The vertical singlet–triplet gap of cis-HAsAsH, by partitioning

HAsAsH is a chain H–As–As–H with dihedral angle τ (0° is cis), with its middle bond along z, lying in the yz plane when planar. It has As–H = 1.53 Å, As–As = 2.27 Å, ∠HAsAs = 98° and τ = 0°. Ĥ is the Coulomb Hamiltonian of 10 electrons (58 more are frozen) in 9 orbitals: 11b₂² 12a₁² 12b₂² 13a₁² 5b₁² of Hartree–Fock (RHF) in cc-pVDZ, and the 4 virtual combinations closest to the STO-3G space. Its rounded integrals define a finite-basis problem, not the continuum one. Energies are in mEh, with totals counted from E(RHF) = −4469.484 Eh. The Fock levels are 11b₂ −702 (75% on As), 12a₁ −509 (61% on As), 12b₂ −396 (68% on As), 13a₁ −368 (100% on As), 5b₁ −322 (100% on As), 5a₂ 57 (100% on As), 13b₂ 269 (99% on As), 14a₁ 314 (51% on As) and 14b₂ 417 (57% on As). Percentages are uncertified weights of orbitals on sets of like atoms and, below, of vectors in excitations i → a of the RHF determinant (only the largest are listed). The active orbitals are then relaxed to minimize the mean energy of the two states below (CASSCF), and keep their names.

Bound G = E(triplet) − E(singlet) between the lowest states of each spin in these orbitals (labels in C₂v), from growing sets of perturbatively selected configurations. Bounds are rounded outwards. Widths are taken from the printed bounds; other table entries, intermediate steps and diagnostics use unrounded values.

As an exception, the bounds on G come from the printed bounds on the two energies. The Ritz bound U is rounded up.

Each set starts from the heaviest configuration in its spin's lowest state, as found by an untimed diagonalization. The kept configurations give a Ritz bound U, with residual r. Replacing Ĥ's block among the others by anything smaller gives a lower bound, as a small Schur complement. Two choices are a flat floor q, and a scaled diagonal U + κ(D − U), with D each configuration's mean energy. The best q and κ are found from that whole block, and proved by Cholesky factorizations. For small r, the scaled bound is usually about U − e₂/κ, where e₂ = Σr²/(D − U) is the second-order correction.

The singlet (1402 ¹A₁ states) starts from RHF's occupations. Its largest second-order terms are 33.5 (5b₁² → 5a₂²), 22.9 (13a₁ 5b₁ → 5a₂ 13b₂) and 8.78 (12a₁ 12b₂ → 14a₁ 14b₂). With a residual norm of 266.59 and q = 167, the flat bound is 84.95 − √(82.05² + 266.59²) ≈ −194.0.
kept | ms | U | ‖r‖ | q | flat bound | e₂ | κ | scaled bound | state that limits κ
1 | 920 | 2.9 | 267 | 167 | −194.0 | 109 | 0.42 | −150.3 | 57% 5b₁² → 5a₂²
7 | 970 | −40.6 | 208 | 198 | −162.0 | 37.9 | 0.49 | −109.5 | 27% 12b₂ 5b₁ → 5a₂ 14a₁
25 | 940 | −67.7 | 137 | 287 | −120.4 | 14.6 | 0.53 | −95.6 | 26% 12b₂ 5b₁ → 5a₂ 14a₁
91 | 940 | −79.9 | 71.1 | 331 | −95.9 | 3.18 | 0.59 | −86.0 | 19% 12b₂² 5b₁ → 5a₂ 14a₁ 14b₂
256 | 920 | −82.4 | 37.6 | 353 | −86.4 | 0.746 | 0.62 | −83.8 | 24% 12b₂² 5b₁ → 5a₂ 14a₁ 14b₂
631 | 2000 | −83.19 | 13.6 | 372 | −83.66 | 0.0845 | 0.72 | −83.33 | 25% 12a₁ 13a₁ → 5a₂²
With 256 kept, the scaled bound is 0.51 under the uncertified −83.287, and the flat one 3.1. Plain U − e₂ is no bound: with 7 kept it gives −78.5, above that −83.287.

The triplet (1910 ³B₂ states) starts from 5b₁ → 5a₂. Its largest second-order terms are 9.28 (12a₁ 12b₂ 5b₁ → 5a₂ 14a₁ 14b₂), 6.07 (13a₁² 5b₁ → 5a₂ 13b₂²) and 4.36 (12a₁² 5b₁ → 5a₂ 14a₁²). With a residual norm of 214.83 and q = 183, the flat bound is 106.85 − √(76.15² + 214.83²) ≈ −121.1.
kept | ms | U | ‖r‖ | q | flat bound | e₂ | κ | scaled bound | state that limits κ
1 | 2600 | 30.7 | 215 | 183 | −121.1 | 45.0 | 0.40 | −60.4 | 42% 12b₂ → 14a₁
11 | 2500 | 16.8 | 192 | 183 | −126.2 | 34.3 | 0.41 | −59.8 | 42% 12b₂ → 14a₁
33 | 3400 | −2.7 | 127 | 186 | −72.7 | 13.9 | 0.44 | −33.2 | 48% 12b₂ → 14a₁
114 | 3500 | −14.8 | 61.8 | 192 | −39.7 | 2.58 | 0.49 | −20.7 | 50% 12b₂ → 14a₁
338 | 2900 | −17.0 | 32.4 | 278 | −22.3 | 0.567 | 0.53 | −18.3 | 48% 12b₂ → 14a₁
861 | 4000 | −17.595 | 10.2 | 535 | −17.803 | 0.0552 | 0.62 | −17.690 | 14% 12b₂ 13a₁ → 14a₁²
With 338 kept, the scaled bound is 0.65 under the uncertified −17.655, and the flat one 4.6. Plain U − e₂ is no bound: with 1 kept it gives −14.3, above that −17.655. Ignoring the signs outside the kept 338, as Gershgorin's discs do, would cut κ from 0.53 to −0.36.

Factorizations show that no other symmetry of either spin in this space falls below its bound. Row by row, with the better lower bound, G lies in [−63.3, 181.0], [−19.2, 126.3], [34.5, 92.9], [59.2, 71.2], [64.1, 66.8] and [65.500, 65.735]. The last is [1.7823, 1.7888] eV, with a width of 0.36% of the uncertified |G| = 65.63 mEh. In this space the singlet is lower, as row 3 is the first to show.

Varying As–As, with new orbitals and about 45% kept:
As–As | singlet | energy | triplet | energy | G
2.00 Å | ¹A₁, 91% RHF's occupations | [−43.229, −43.133] | ³B₂, 95% 5b₁ → 5a₂ | [64.062, 64.143] | [107.195, 107.372]
2.27 Å | ¹A₁, 88% RHF's occupations | [−83.33, −83.19] | ³B₂, 94% 5b₁ → 5a₂ | [−17.690, −17.595] | [65.500, 65.735]
2.70 Å | ¹A₁, 77% RHF's occupations | [−62.29, −62.18] | ³B₂, 91% 5b₁ → 5a₂ | [−35.401, −35.308] | [26.779, 26.982]
3.10 Å | ¹A₁, 61% RHF's occupations | [−33.119, −33.029] | ³B₂, 81% 5b₁ → 5a₂ | [−21.92, −21.80] | [11.109, 11.319]
3.60 Å | ¹A₁, 40% RHF's occupations | [−13.870, −13.807] | ³B₂, 57% 5b₁ → 5a₂ | [−9.346, −9.266] | [4.461, 4.604]

So G falls at each step from 2.00 Å to 3.60 Å.